Testing a bound from the variance for a quadratic-plus-quartic potential in three dimensions

(a) A particle in three dimensions has H = −∇² + V with V = r⁴ − 4r² (ħ²/2m = 1). E₀ is its lowest energy with angular momentum ℓ = 1. Writing ψ = rYf(r), with Y a spherical harmonic, makes f a radial function in 5 dimensions, with ∇²f = f″ + 4f′/r and weight r⁴. The state f = φ = r² e^(−r²) has mean energy η and variance σ². Let C = η − σ²/8, which is Temple's formula with the gap above φ in the isotonic problem whose lowest state is φ. Prove or refute the claim E₀ ≥ C.
(b) A particle in three dimensions has H = −∇² + V with V = 2r⁴ − 4r² (ħ²/2m = 1). The state f = φ = e^(−r²) has mean energy η and variance σ². Let C = η − σ²/8, which is Temple's formula with the gap above φ in the harmonic problem whose lowest state is φ. The rest is as in (a).
(c) A particle in three dimensions has H = −∇² + V with V = 4r⁴ − 4r² (ħ²/2m = 1). The state f = φ = √r·e^(−3r²/2) has mean energy η and variance σ². Let C = η − σ²/12, which is Temple's formula with the gap above φ in the isotonic problem whose lowest state is φ. The rest is as in (a).

Bounds are rounded outwards (lower ones down, upper ones up), and in the proof C is rounded towards E₀. Percentages come from the rounded numbers as printed.

(a) For f = φ = r² e^(−r²), (H − 18)f = (r⁴ − 8r² − 10/r²)φ. Averaging over the normalized φ², ⟨rⁿ⁺²⟩/⟨rⁿ⟩ = (n + 9)/4, so ⟨1/r⁴⟩ = 16/35, ⟨1/r²⟩ = 4/7, ⟨r²⟩ = 9/4, ⟨r⁴⟩ = 99/16, ⟨r⁶⟩ = 1287/64 and ⟨r⁸⟩ = 19305/256. Then
  (f, (H − 18)f) = ⟨r⁴ − 8r² − 10/r²⟩ = 99/16 − 18 − 40/7 = −1963/112
  ‖(H − 18)f‖² = ⟨r⁸ − 16r⁶ + 64r⁴ − 20r² + 160 + 100/r⁴⟩ = 19305/256 − 1287/4 + 396 − 45 + 160 + 320/7 = 556191/1792
so η = 18 − 1963/112 = 53/112 and σ² = 556191/1792 − (1963/112)² = 1249/392. So C = 53/112 − (1249/392)/8 = 235/3136 < 0.075. Temple's inequality would need a proof that the rest of the spectrum in this sector lies above 53/112 + 8 = 949/112.

For real W(r), integrating ‖f′ + Wf‖² by parts gives H = A†A + U, with A = d/dr + W and U = V + div W − W², where div W = W′ + 4W/r (it is enough to treat f that vanish near r = 0). As A†A ≥ 0, E₀ ≥ inf U, and a number lies under U if the difference can be written with no negative term. With W = kr² + b + a/r, U = (1 − k²)r⁴ − (2bk + 4)r² + (6k − 2ak)r − b² + (4b − 2ab)/r + (3a − a²)/r², and inf U is largest near a = 0.601, b = −0.922 and k = 0.918. For W = 9r²/10 − 9/10 + 3/(5r),
  div W = 27r/5 − 18/(5r) + 9/(5r²) and W² = 81r⁴/100 − 81r²/50 + 27r/25 + 81/100 − 27/(25r) + 9/(25r²)
  U = 19r⁴/100 − 119r²/50 + 108r/25 − 81/100 − 63/(25r) + 36/(25r²)
  r²(U − 7/30) = 19r⁶/100 − 119r⁴/50 + 108r³/25 − 313r²/300 − 63r/25 + 36/25 = (r − 1)²[(r − 3/2)²(19r²/100 + 19r/20 + 49/80) + r/50 + 3/1600] + (2/75)(r − 3/2)² ≥ 0
so E₀ ≥ 7/30 > 0.233. That exceeds C, so the claim is true here. From above, E₀ ≤ η.

So 0.233 ≤ E₀ ≤ 0.474, a gap of 5.6% of the height above the bottom of the well (4.32). Numerically (uncertified) E₀ ≈ 0.3219. On the same scale the lower bound misses it by 2.1%, and the upper by 3.5%. C ≈ 0.0749 lies below the numerical E₀ by 5.7% of that scale. The next level in this sector is near 7.55, against η ≈ 0.473.

(b) For f = φ = e^(−r²), (H − 10)f = (2r⁴ − 8r²)φ. Averaging over the normalized φ², ⟨rⁿ⁺²⟩/⟨rⁿ⟩ = (n + 5)/4, so ⟨r²⟩ = 5/4, ⟨r⁴⟩ = 35/16, ⟨r⁶⟩ = 315/64 and ⟨r⁸⟩ = 3465/256. Then
  (f, (H − 10)f) = ⟨2r⁴ − 8r²⟩ = 35/8 − 10 = −45/8
  ‖(H − 10)f‖² = ⟨4r⁸ − 32r⁶ + 64r⁴⟩ = 3465/64 − 315/2 + 140 = 2345/64
so η = 10 − 45/8 = 35/8 and σ² = 2345/64 − (45/8)² = 5. So C = 35/8 − 5/8 = 15/4 = 3.75. Temple's inequality would need a proof that the rest of the spectrum in this sector lies above 35/8 + 8 = 99/8.

With W = br² + a/r, U = (2 − b²)r⁴ − 4r² + (6b − 2ab)r + (3a − a²)/r², and inf U is largest near a = 0.135 and b = 1.27. For W = 32r²/25 + 13/(100r),
  div W = 192r/25 + 39/(100r²) and W² = 1024r⁴/625 + 208r/625 + 169/(10000r²)
  U = 226r⁴/625 − 4r² + 4592r/625 + 3731/(10000r²)
  r²(U − 4) = 226r⁶/625 − 4r⁴ + 4592r³/625 − 4r² + 3731/10000 = (r − 3/2)²[(r − 2/3)²(226r²/625 + 2938r/1875 + 277/750) + 289r/16875 + 113/67500] + 26r³/3375 + 17r²/3000 ≥ 0
so E₀ ≥ 4. That exceeds C, so the claim is true here. From above, E₀ ≤ η.

So 4.00 ≤ E₀ ≤ 4.38, a gap of 6.3% of the height above the bottom of the well (6.08). Numerically (uncertified) E₀ ≈ 4.081. On the same scale the lower bound misses it by 1.3%, and the upper by 4.9%. C = 3.75 lies below the numerical E₀ by 5.4% of that scale. The next level in this sector is near 13.8, against η ≈ 4.38.

(c) For f = φ = √r·e^(−3r²/2), (H − 18)f = (4r⁴ − 13r² − 7/(4r²))φ. Averaging over the normalized φ², ⟨rⁿ⁺²⟩/⟨rⁿ⟩ = (n + 6)/6, so ⟨1/r⁴⟩ = 9/2, ⟨1/r²⟩ = 3/2, ⟨r²⟩ = 1, ⟨r⁴⟩ = 4/3, ⟨r⁶⟩ = 20/9 and ⟨r⁸⟩ = 40/9. Then
  (f, (H − 18)f) = ⟨4r⁴ − 13r² − 7/(4r²)⟩ = 16/3 − 13 − 21/8 = −247/24
  ‖(H − 18)f‖² = ⟨16r⁸ − 104r⁶ + 169r⁴ − 14r² + 91/2 + 49/(16r⁴)⟩ = 640/9 − 2080/9 + 676/3 − 14 + 91/2 + 441/32 = 10619/96
so η = 18 − 247/24 = 185/24 and σ² = 10619/96 − (247/24)² = 2705/576. So C = 185/24 − (2705/576)/12 = 50575/6912 < 7.317. Temple's inequality would need a proof that the rest of the spectrum in this sector lies above 185/24 + 12 = 473/24.

With W = br² + a, U = (4 − b²)r⁴ − (2ab + 4)r² + 6br − a² + 4a/r, and inf U is largest near a = 0.474 and b = 1.85. For W = 46r²/25 + 12/25,
  div W = 276r/25 + 48/(25r) and W² = 2116r⁴/625 + 1104r²/625 + 144/625
  U = 384r⁴/625 − 3604r²/625 + 276r/25 − 144/625 + 48/(25r)
  r(U − 151/20) = 384r⁵/625 − 3604r³/625 + 276r²/25 − 19451r/2500 + 48/25 = (r − 3/4)²[(384/625)r(r − 1)² + (1344/625)(r − 835/672)² + 261/2800] + 26r²/1875 ≥ 0
so E₀ ≥ 151/20 = 7.55. That exceeds C, so the claim is true here. From above, E₀ ≤ η.

So 7.550 ≤ E₀ ≤ 7.709, a gap of 1.8% of the height above the bottom of the well (8.63). Numerically (uncertified) E₀ ≈ 7.6265. On the same scale the lower bound misses it by 0.89%, and the upper by 0.96%. C ≈ 7.3170 lies below the numerical E₀ by 3.6% of that scale. The next level in this sector is near 20.5, against η ≈ 7.71.